Casimir inequalities for a spin-(1, 3/2, ½) Heisenberg strip with three sites, two squares and one octagon per cell

Each cell n ∈ ℤ has spins aₙ, bₙ and cₙ of lengths 1, 3/2 and ½ (ħ = 1), and

H = Σₙ [2 (aₙ·cₙ + cₙ·aₙ₊₂) + aₙ·aₙ₊₁ + bₙ·cₙ₊₁ + cₙ·bₙ₊₁].

Bound the ground-state energy per cell, e, in exact rationals by adding angular momenta.

Bounds are rounded outwards (lower ones down, upper ones up), but a fraction's decimal after ≈ is rounded to the nearest. The gap and percentages come from the printed bounds, and the one after “at most” is rounded up.

Averaged over n, let x = ⟨aₙ·cₙ + cₙ·aₙ₊₂⟩/2, y = ⟨aₙ·aₙ₊₁⟩ and z = ⟨bₙ·cₙ₊₁ + cₙ·bₙ₊₁⟩/2, so that e = 4x + y + 2z. A block here is two groups of spins, with one coupling inside each and one between them. The pairs in a group of total length A add up to [A(A + 1) − Σs(s + 1)]/2, and groups of lengths A ≥ B have a scalar product in [−B(A + 1), AB]. A block's lowest level, averaged over its images under the lattice's symmetries, is a linear inequality on the means, and a linear program combines these.

Single bonds give x ≥ −1, y ≥ −2 and z ≥ −5/4, so e ≥ −4 − 2 − 5/2 = −17/2 = −8.5.

Blocks of three spins:
- c₁·(a₁ + a₃) ≥ −½×(2 + 1), so x ≥ −3/4 (the last optimum had −1).
- c₁·(a₁ + b₂) ≥ −½×(5/2 + 1), so x + z ≥ −7/4 (was −9/4).
- a₂·(a₁ + a₃) ≥ −1×(2 + 1), so y ≥ −3/2 (was −2).
Then e = 2x + 2(x + z) + y ≥ −3/2 − 7/2 − 3/2 = −13/2 = −6.5. An optimal point is x = −3/4, y = −3/2, z = −1.

Blocks of four spins:
- a₂·(a₁ + c₂ + a₃) ≥ −1×(5/2 + 1), so x + 2y ≥ −7/2 (was −15/4).
- c₁·(a₁ + b₂ + a₃) ≥ −½×(7/2 + 1), so 2x + z ≥ −9/4 (was −5/2).
- c₂·(b₁ + a₂ + b₃) ≥ −½×(4 + 1), so x + 2z ≥ −5/2 (was −11/4).
Then e = (1/2)(x + 2y) + (5/3)(2x + z) + (1/6)(x + 2z) ≥ −7/4 − 15/4 − 5/12 = −71/12 ≈ −5.9167. An optimal point is x = −2/3, y = −17/12, z = −11/12.

Blocks of five spins:
- a₃·(c₁ + a₂ + c₃ + a₄) ≥ −1×(3 + 1), so x + y ≥ −2 (was −25/12).
- c₂·(b₁ + a₂ + b₃ + a₄) ≥ −½×(5 + 1), so x + z ≥ −3/2 (was −19/12).
Then e = (x + y) + (x + z) + (2x + z) ≥ −2 − 3/2 − 9/4 = −23/4 = −5.75. An optimal point is x = −3/4, y = −5/4, z = −3/4. Such blocks of six gain nothing in x, y and z alone.

All two-group blocks of up to six among nine consecutive spins (ordered a₁, b₁, c₁, a₂, …), with 18 unknowns, stay at −23/4.

From above, take products of blocks in which two groups at full length are coupled to their least total spin. The projection theorem gives the moments, and a bond between blocks has their product. Periods of 1, 2 and 3 cells were searched.
- Single spins, repeated every two cells: point a₁, b₂, c₂ up and b₁, c₁, a₂ down. Then x = −1/2, y = −1 and z = −3/4, so e ≤ −9/2 = −4.5.
- Pairs: nothing lower was found.
- Up to five spins: nothing lower was found.

Numerically, locally translation-invariant density matrices on 8 spins certify e ≥ −5.877 (1 s for the best cluster tried), and a matrix-product state of bond dimension 32 certifies e ≤ −5.344 (2 s). The gap between the rational bounds −23/4 and −9/2 is 1.25, about 23% of |e| ≈ 5.344. By the numerical bounds, the rational lower bound's own error is at most 33% of that gap.

The matrix-product state has x = −0.620, y = −1.194 and z = −0.835 (uncertified). Its excess over −23/4, which includes its own error, is the sum of each inequality's slack times its multiplier:

inequality | slack | multiplier | product
x + y ≥ −2 | 0.186 | 1 | 0.186
x + z ≥ −3/2 | 0.045 | 1 | 0.045
2x + z ≥ −9/4 | 0.175 | 1 | 0.175

These products, from the rounded means, add up to 0.406.

With coupling J on the y and z bonds, e = 4x + Jy + 2Jz. Other blocks then matter too:
- c₂·(b₁ + b₃) ≥ −½×(3 + 1), so z ≥ −1.

J | optimal x, y, z | e ≥
0 to 4/3 | −3/4, −5/4, −3/4 | −3 − (11/4)J
4/3 to 8 | −1/2, −3/2, −1 | −2 − (7/2)J